Cutting planes from counting electrons and coupling spins: the valence electrons of the As⁺ ion

The As⁺ ion. We keep 4 electrons in 6 localized RHF/def2-TZVP orbitals, and freeze the other 28. Filled in the mean field: 1 = s(As), 2 = px(As). Empty: 3 = py(As), 4 = pz(As), 5 = outer dxz(As), 6 = outer dxy(As). Outer orbitals lie beyond the valence shells.

H = Σ h_pq E_pq + ½ Σ (pq|rs)(E_pq E_rs − δ_qr E_ps), where E_pq = a_p†a_q + b_p†b_q, and a and b annihilate up and down electrons. Our bounds are for this finite model, defined by these rounded integrals, with h_pq = h_qp, (pq|rs) = (qp|rs) = (rs|pq) and all others zero. All energies are in millihartree.
h11 = −2242, h22 = −1757, h33 = −1716, h44 = −1716, h55 = −1200, h66 = −1200
(11|11) = 466, (11|22) = 416, (11|33) = 400, (11|44) = 400, (11|55) = 426, (11|66) = 426, (22|22) = 409, (22|33) = 353, (22|44) = 353, (22|55) = 400, (22|66) = 400, (33|33) = 386, (33|44) = 342, (33|55) = 353, (33|66) = 387, (44|44) = 386, (44|55) = 387, (44|66) = 353, (55|55) = 427, (55|66) = 388, (66|66) = 427
(12|12) = 92, (13|13) = 83, (14|14) = 83, (15|15) = 42, (16|16) = 42, (23|23) = 23, (24|24) = 23, (25|25) = 70, (26|26) = 70, (34|34) = 22, (35|35) = 9, (36|36) = 65, (45|45) = 65, (46|46) = 9, (56|56) = 20
(12|36) = 67, (12|45) = 67, (13|26) = 67, (14|25) = 67, (15|24) = 31, (16|23) = 31, (34|56) = 17, (35|46) = 9, (36|45) = 46

How far can a lower bound on the energy E of the lowest singlet be raised by linear inequalities that can be derived by hand, with no new matrix conditions? The variational 2-RDM (two-electron reduced density matrix) lower bound, or bootstrap, is a semidefinite program. Its unknowns are the one- and two-body moments (expectation values), and it minimizes ⟨H⟩ under conditions that the true state meets. The moments that it finds, the minimizer, need not be those of any state. They can be taken real, and averaged over spin rotations and the changes of orbitals' signs that leave H unchanged. We start with the sum rules ⟨N⟩ = 4, ⟨E_pq N⟩ = 4⟨E_pq⟩ and ⟨S²⟩ = 0, and with ⟨O†O⟩ ≥ 0 for every O that removes two electrons (the P condition), adds two (Q) or moves one (G). At each step we try several further conditions, and keep the cheapest that gains at least half as much as the best.

For orbital 1, say, n1 = E11, m1 = 2 − n1, S1 is its spin, and z1, s1 and d1 project on zero, single and double occupation. A configuration lists the number of electrons in each orbital. The upper bound comes from a trial state, here the lowest singlet eigenvector, at −5706.056. Its main configurations, with their weights rounded down, are 220000 74.2%, 202000 11.0%, 200200 11.0%, 110110 1.2%, 111001 1.2%, 002200 0.36%. Numbers are computed in floating point unless they are called proved. Proved bounds are rounded outwards. Unproved energies and gains can be off by 1 in their last digit, as we round them so that they add up. Working uses the printed numbers, an expectation value given without working uses the unrounded moments, and a 0 may be a small number rounded.

Step 1. P, Q and G give −5710.313, which leaves a gap of 4.257. We show a few of the moments, rounded, in units of 10⁻⁴. We mostly pick ones that differ a lot from the trial state's, or that a test below depends on.
moment | meaning | trial state | minimizer
d6 | outer dxy(As) doubly occupied | 14 | 27
m2 | holes in px(As) | 4799 | 5304
z1 | s(As) empty | 95 | 231
S3·S4 | spin correlation of py(As) and pz(As) | 0 | −133
S3·S6 | spin correlation of py(As) and outer dxy(As) | −69 | −83
E21² | a pair from s(As) to px(As) | 631 | 252
E31² | a pair from s(As) to py(As) | −1205 | −1507
Against the trial state, the minimizer changes the terms of H that move no electrons by +3.03. Among the others, it saves most on moving a pair from s(As) to px(As) (−3.49), then a pair from s(As) to py(As) (−2.50), then a pair from s(As) to pz(As) (−2.50).

To find the numbered tests, we scan thousands of simple inequalities at the minimizer, and pick a few that it breaks, favouring short ones with a large estimated gain.

(1) The spin of outer dxy(As) can't pair fully with px(As) and py(As) at once. They have spin j ≤ 1, and its product with a spin ½ is at least −(j + 1)/2. So S6·(S2 + S3) ≥ −s6.
⟨s6 + S2·S6 + S3·S6⟩ = 112 + (−48) + (−83) = −19, which is impossible. The trial state gives 0.7.

(2) W = 3 S3·S6 + 2 S2·S6 vanishes unless outer dxy(As) has an unpaired electron. If only orbital 3 has one too, W ≥ −9/4, and if only 2 has, W ≥ −3/2. If both have, W is 5/4 in the quartet and −5/4 ± ½√7 in the doublets. So, rounding down, W ≥ −(21/8) s6.
⟨(21/8) s6 + 3 S3·S6 + 2 S2·S6⟩ = (21/8)(112) + 3(−83) + 2(−48) = −51, which is impossible. The trial state gives 11.5. Mixing in 51/62.5 ≈ 82% of the trial state would repair it, so alone it can close at most that much of the gap.

(3) The spin of outer dxy(As) can couple to s(As) only while that holds one electron, and S1·S6 is −¾ in a singlet and ¼ in a triplet. So S1·S6 ≤ ¼ s1.
⟨¼ s1 − S1·S6⟩ = ¼(64) − 31 = −15, which is impossible. The trial state gives 32. So alone it can close at most 15/47 ≈ 32% of the gap.

A condition's cost is its number of Lagrange multipliers: one for an equation or inequality, and r(r + 1)/2 for each spin block with r rows, which makes 2034 for P, Q and G. Its gain is the rise in the bound when we add it and solve again.
condition | cost | gain
(1) alone | 1 | 0.395
(2) alone | 1 | 0.379
(3) alone | 1 | 0.098
(3) for every choice of orbitals | 30 | 0.173
(1) for every choice of orbitals | 60 | 0.893
(2) for every choice of orbitals | 120 | 0.831
We keep (1) for every choice of orbitals, and the gap falls to 3.364.

Step 2. The unit is now 10⁻⁵.
moment | meaning | trial state | minimizer
z1 | s(As) empty | 946 | 1899
n3n4 | electrons in py(As) times electrons in pz(As) | 1493 | 4114
S1·S6 | spin correlation of s(As) and outer dxy(As) | 310 | 345
S3·S4 | spin correlation of py(As) and pz(As) | −2 | −1699
E31² | a pair from s(As) to py(As) | −12052 | −14832

(4) W = 3 S1·S2 − 5 S1·S6 vanishes unless s(As) has an unpaired electron. If only orbital 2 has one too, W ≥ −9/4, and if only 6 has, W ≥ −5/4. If both have, W is −½ in the quartet and −3 or 4 in the doublets. So W ≥ −3 s1.
⟨3 s1 + 3 S1·S2 − 5 S1·S6⟩ = 3(1209) + 3(−822) − 5(345) = −564, which is impossible. The trial state gives 1886. So alone it can close at most 564/2450 ≈ 23% of the gap.

(5) The spin of s(As) can't pair fully with px(As), py(As) and pz(As) at once. They have spin j ≤ 3/2. So S1·(S2 + S3 + S4) ≥ −(5/4) s1.
⟨(5/4) s1 + S1·S2 + S1·S3 + S1·S4⟩ = (5/4)(1209) + (−822) + (−387) + (−387) ≈ −85, which is impossible. The trial state gives 634. So alone it can close at most 85/719 ≈ 12% of the gap.

(6) The spin of s(As) can couple to outer dxy(As) only while that holds one electron. So S1·S6 ≤ ¼ s6.
⟨¼ s6 − S1·S6⟩ = ¼(1279) − 345 = −25.25, which is impossible. The trial state gives 6.8. So alone it can close at most 25.25/32.05 ≈ 79% of the gap.

condition | cost | gain
(4) alone | 1 | 0.098
(5) alone | 1 | 0.059
(6) alone | 1 | 0.025
(2) alone | 1 | 0.010
(6) for every choice of orbitals | 30 | 0.094
(4) for every choice of orbitals | 120 | 0.185
(2) for every choice of orbitals | 120 | 0.024
The last addition has cut the gain of (2) from 0.379 to 0.010. We keep (4) alone, and the gap falls to 3.266.

Step 3.
moment | meaning | trial state | minimizer
n3n4 | electrons in py(As) times electrons in pz(As) | 1493 | 4585
S1·S5 | spin correlation of s(As) and outer dxz(As) | 310 | 364
S3·S4 | spin correlation of py(As) and pz(As) | −2 | −2162
S4·S5 | spin correlation of pz(As) and outer dxz(As) | −692 | −847
E31² | a pair from s(As) to py(As) | −12052 | −14915

(7) W = 3 S4·S5 − 5 S1·S5 vanishes unless outer dxz(As) has an unpaired electron. If only orbital 4 has one too, W ≥ −9/4, and if only 1 has, W ≥ −5/4. If both have, W is −½ in the quartet and −3 or 4 in the doublets. So W ≥ −3 s5.
⟨3 s5 + 3 S4·S5 − 5 S1·S5⟩ = 3(1336) + 3(−847) − 5(364) = −353, which is impossible. The trial state gives 178. So alone it can close at most 353/531 ≈ 66% of the gap.

(8) The spin of s(As) can couple to outer dxz(As) only while that holds one electron. So S1·S5 ≤ ¼ s5.
⟨¼ s5 − S1·S5⟩ = ¼(1336) − 364 = −30, which is impossible. The trial state gives 6.8. So alone it can close at most 30/36.8 ≈ 82% of the gap.

condition | cost | gain
(7) alone | 1 | 0.049
(8) alone | 1 | 0.033
(5) alone | 1 | 0.000
(7) and (8) | 2 | 0.051
(8) for every choice of orbitals | 30 | 0.042
(6) for every choice of orbitals | 30 | 0.042
(7) for every choice of orbitals | 120 | 0.087
We keep (7) alone, and the gap falls to 3.217.

In one more step we solve with 8 conditions, but the one that we would keep narrows the gap by under 1%. We stop without it.

Erdahl's T1 condition is ⟨O†O + OO†⟩ ≥ 0 for any sum O of products of three annihilators. The three-body terms cancel. T2 is like T1, but for products of a creator followed by two annihilators. T2′ extends T2 by letting each of its two squares add its own single annihilators, on any of the same orbitals, to O.
These three additions cost 62, and close 24% of the gap. Leaving out each addition in turn would lose 0.744, 0.078 and 0.049. For comparison, P, Q and G would leave 2.615 with all of T1 at a cost of 2695, or 0.052 with all of T2′ at a cost of 30201. On top of all of T2′, our inequalities would add next to nothing.

For the conditions that we kept, the Lagrange multipliers write H as a constant plus terms with nonnegative expectation values (a sum-of-squares certificate, too long to print). Rounding them and the trial state, checking in exact arithmetic and rounding the result outwards proves −5709.273 ≤ E ≤ −5706.055.
Evaluating the certificate in the trial state shows where the remaining gap is, rounded so as to add up: 0.587 in P, 0.977 in Q, 1.219 in G, 0.041 in (1) for every choice of orbitals, 0.352 in (4) and 0.041 in (7).